The 4pσ level of MgH¹²⁺ at R = 2 bohr

An electron in ℝ³ has H = −½Δ − 12/r_A − 1/r_B in atomic units, with A and B fixed 2 apart. In ξ = (r_A+r_B)/2 and η = (r_B−r_A)/2, 4pσ has axial angular momentum m = 0, 2 nodes in ξ and one node in η. We enclose the 4pσ eigenvalue E.

Bounds are rounded outwards (lower ones down, upper ones up). Gaps and percentages come from the printed numbers, unless stated otherwise.

At R = 0 the level is the 4p state of charge 13, at −169/32. 3sσ and 4pσ never cross, so at large R they end at −8 (n = 3 on A) and −9/2 (n = 4 on A), 4pσ with parabolic numbers n₁ = 2, n₂ = 1.

With E = −(1/2)p², 2r_Ar_B(H−E) splits into
X = −∂(ξ²−1)∂ + p²(ξ²−1) − 26ξ on ξ > 1 and Y = −∂(1−η²)∂ + p²(1−η²) − 22η on |η| < 1.
Let α be X's third eigenvalue, and β Y's second. Both grow with p, and they cancel at the p of 4pσ. So any p and λ with α ≥ λ ≥ −β prove E ≥ −(1/2)p², and the reverse inequalities prove the reverse.

For a lower bound take p = 3.14 and λ = −1.7, and put ν = 26/2p = 650/157 and x = 6.28(ξ−1). Expand in Laguerre functions, f = e^(−x/2) Σ cₖLₖ(x). X is the diagonal 12.56(k+1/2) − ν(ν−1) − 26, plus D†D with D = x d/dx + x/2 − 493/157. D†D is a sum of squares that link neighbouring k. Dropping the squares that reach k ≥ 4 can only lower X + 1.7. It leaves a diagonal tail ≥ 19.2 and this form, exact in the proof and rounded here:
−31.02c₀² − 18.46c₁² − 5.901c₂² + 6.659c₃² + (3.140c₀ + c₁)² + (2.140c₁ + 2c₂)² + (1.140c₂ + 3c₃)².
Gaussian elimination, here and below on the exact form, gives the pivots −21.2 (c₀), −12.4 (c₁), 0.875 (c₂), 2.29 (c₃). Each negative one counts an eigenvalue under λ, and with 2 negative pivots, α ≥ −1.7.

On series Σ (2l+1)uₗPₗ(η) of Legendre polynomials, Y − 1.7 has the form Σ [(2l+1)(l²+l−23.7)uₗ² + 22(l+1)(uₗ−uₗ₊₁)² + 9.8596(l+1)(l+2)(uₗ−uₗ₊₂)²/(2l+3)]. Dropping the squares that reach l ≥ 7 leaves a tail ≥ 32.3 and this symmetric 7×7 band matrix:
l | diagonal | to l+1 | to l+2 | pivot
0 | 4.873 | −22 | −6.573 | 4.87
1 | 12.73 | −44 | −11.83 | −86.6
2 | 44.98 | −66 | −16.90 | 98.8
3 | 105.8 | −88 | −21.91 | 75.8
4 | 208.5 | −110 | −26.89 | 80.0
5 | 333.2 | −132 | – | 88.1
6 | 396.8 | – | – | 26.3
With one negative pivot, β ≥ 1.7 and E ≥ −(1/2)(3.14)² ≥ −4.930.

For an upper bound keep every square, but set the coefficients with k ≥ 4 or l ≥ 7 to zero, which can only raise α and β. At p = 3.11, λ = −2 and ν = 1300/311, X + 2 gives
−31.07c₀² − 18.63c₁² − 6.193c₂² + 6.247c₃² + (3.180c₀ + c₁)² + (2.180c₁ + 2c₂)² + (1.180c₂ + 3c₃)² + (0.1801c₃)²,
with pivots −21.0 (c₀), −12.4 (c₁), 0.733 (c₂), −1.82 (c₃), so α < −2. Y − 2 gives Σ [(2l+1)(l²+l−24)uₗ² + 22(l+1)(uₗ−uₗ₊₁)² + 9.6721(l+1)(l+2)(uₗ−uₗ₊₂)²/(2l+3)]:
l | diagonal | to l+1 | to l+2 | pivot
0 | 4.448 | −22 | −6.448 | 4.45
1 | 11.61 | −44 | −11.61 | −97.2
2 | 43.03 | −66 | −16.58 | 92.9
3 | 103.1 | −88 | −21.49 | 69.6
4 | 205.0 | −110 | −26.38 | 63.6
5 | 360.7 | −132 | – | 44.4
6 | 582.5 | – | – | −244
With 2 negative pivots, β < 2 and E < −4.836.

Keeping N Laguerre and L Legendre terms, and tuning p, gives these bounds on E. The spreads are the distances between the two bounds on α, and on β, at the true p.
N | L | α spread | β spread | lower | upper | gap/(−E) | time
0 | 0 | – | – | −12.6 | none | – | 7 ms
4 | 3 | 0.001 | 22 | −7.69 | −3.59 | 84% | 10 ms
4 | 5 | 0.001 | 4 | −5.41 | −4.67 | 15% | 9 ms
4 | 7 | 0.001 | 0.3 | −4.907 | −4.859 | 0.99% | 7 ms
4 | 9 | 0.001 | 0.003 | −4.86545 | −4.86481 | 0.013% | 9 ms
5 | 11 | 1×10⁻⁵ | 8×10⁻⁶ | −4.8649393 | −4.8649362 | 6.4×10⁻⁵% | 8 ms
6 | 13 | 3×10⁻⁷ | 8×10⁻⁹ | −4.864937088 | −4.864937042 | 9.5×10⁻⁷% | 8 ms
The first row, with no squares, solves 10p + 13/p − 169/p² = 46. With long cuts but one whole group of squares omitted, the bound is −9.06 without 22(1−η) (86% too low), −6.07 without p²(1−η²) (25% too low) and −5.76 without D†D (18% too low).

Uncertified, the eigenfunctions of X and Y for 4pσ have ⟨ξ⟩ = 1.772, ⟨ξ²⟩ = 3.593, ⟨η⟩ = 0.615 and ⟨η²⟩ = 0.450. So ⟨1/r_A⟩ = (1.772 + 0.615)/(3.593 − 0.450) = 0.759, ⟨1/r_B⟩ = (1.772 − 0.615)/(3.593 − 0.450) = 0.368. Their unrounded values give ⟨−½Δ⟩ = 4.62 and, by the virial theorem, dE/dR = 0.12.

Stretching MgH¹²⁺ in 4pσ, cuts that reach a gap of 0.01% before rounding give:
R | p | N | L | E
1 | 1.6 | 4 | 8 | [−5.0486, −5.0482]
2 | 3.1 | 4 | 10 | [−4.8651, −4.8648]
3 | 4.6 | 4 | 11 | [−4.7716, −4.7713]
5 | 7.6 | 4 | 13 | [−4.6781, −4.6777]
8 | 12 | 4 | 16 | [−4.6167, −4.6164]
15 | 23 | 4 | 21 | [−4.5646, −4.5642]